Anderson's cluster bound for the transverse-field Ising model on the infinite body-centred cubic lattice

Each site is bonded to its eight nearest neighbours. With Pauli matrices, H = Σ J ZᵢZⱼ − Σ h Xᵢ. Enclose the ground-state energy per site, e₀, for
  (a) J = −1; h = 10
  (b) J = −1; h = 2

Bounds are rounded outwards (lower ones down, upper ones up). Percentages come from the rounded numbers as printed.

(a) The lattice contains a square, with bonds 1–2, 1–4, 2–3, 3–4. Let K be the same model on this cluster, with J = −2; h = 5. Its couplings total ΣJ = −8, Σh = 20, which is what H has for 2 sites, counting half of each bond at a site. The lattice's symmetries reach every site and every bond, so all copies of K add up to a multiple of H. Hence e₀ is at least K's lowest level divided by that number of sites.

No off-diagonal element is positive, so by Perron–Frobenius some ground state is nonnegative and has every symmetry. Up to the site permutations (1 2 3 4) and (1 3), and flipping all spins, the amplitudes (with their weights) are ψ₁ on ↑↑↑↑ (2), ψ₂ on ↓↑↑↑ (8), ψ₃ on ↓↓↑↑ (4), ψ₄ on ↓↑↓↑ (2). The weight w counts the configurations that share an amplitude. K is symmetric for the squared norm Σ wψ², and ⟨K⟩ = Σ wψ(Kψ)/Σ wψ². On the amplitudes, K acts as
  (Kψ)₁ = −8ψ₁ − 20ψ₂
  (Kψ)₂ = −5ψ₁ − 10ψ₃ − 5ψ₄
  (Kψ)₃ = −20ψ₂
  (Kψ)₄ = −20ψ₂ + 8ψ₄
For any positive ψ, the lowest level is a weighted average of the entry-by-entry ratios Kψ/ψ, as the overlap of ψ with that nonnegative ground state shows. So the least ratio is a lower bound (Barta). ψ = (73, 47, 45, 33) gives Kψ = (−1524, −980, −940, −676), so e₀ ≥ (−188/9)/2 = −94/9 ≥ −10.4445.

For an upper bound, give every site the unnormalized amplitudes (1, 1) on ↑, ↓, with ⟨Z⟩ = 0 and ⟨X⟩ = 1. With 4 bonds per site, e₀ ≤ −10.

Hence −10.4445 ≤ e₀ ≤ −10, a gap of 4.4% of the trial energy's depth below the spectrum's mean (at 0).

(b) The lattice contains a square, with bonds 1–2, 1–4, 2–3, 3–4. Let K be the same model on this cluster, with J = −2; h = 1. Its couplings total ΣJ = −8, Σh = 4, which is what H has for 2 sites.

Now
  (Kψ)₁ = −8ψ₁ − 4ψ₂
  (Kψ)₂ = −ψ₁ − 2ψ₃ − ψ₄
  (Kψ)₃ = −4ψ₂
  (Kψ)₄ = −4ψ₂ + 8ψ₄
ψ = (29, 4, 2, 1) gives Kψ = (−248, −34, −16, −8), so e₀ ≥ (−248/29)/2 = −124/29 ≥ −4.2759.

For an upper bound, give every site the unnormalized amplitudes (8, 1) on ↑, ↓, with ⟨Z⟩ = 63/65 and ⟨X⟩ = 16/65. With 4 bonds per site, e₀ ≤ −4·(63/65)·(63/65) − 2·(16/65) ≤ −4.2499.

Hence −4.2759 ≤ e₀ ≤ −4.2499, a gap of 0.61% of the trial energy's depth below the spectrum's mean (at 0).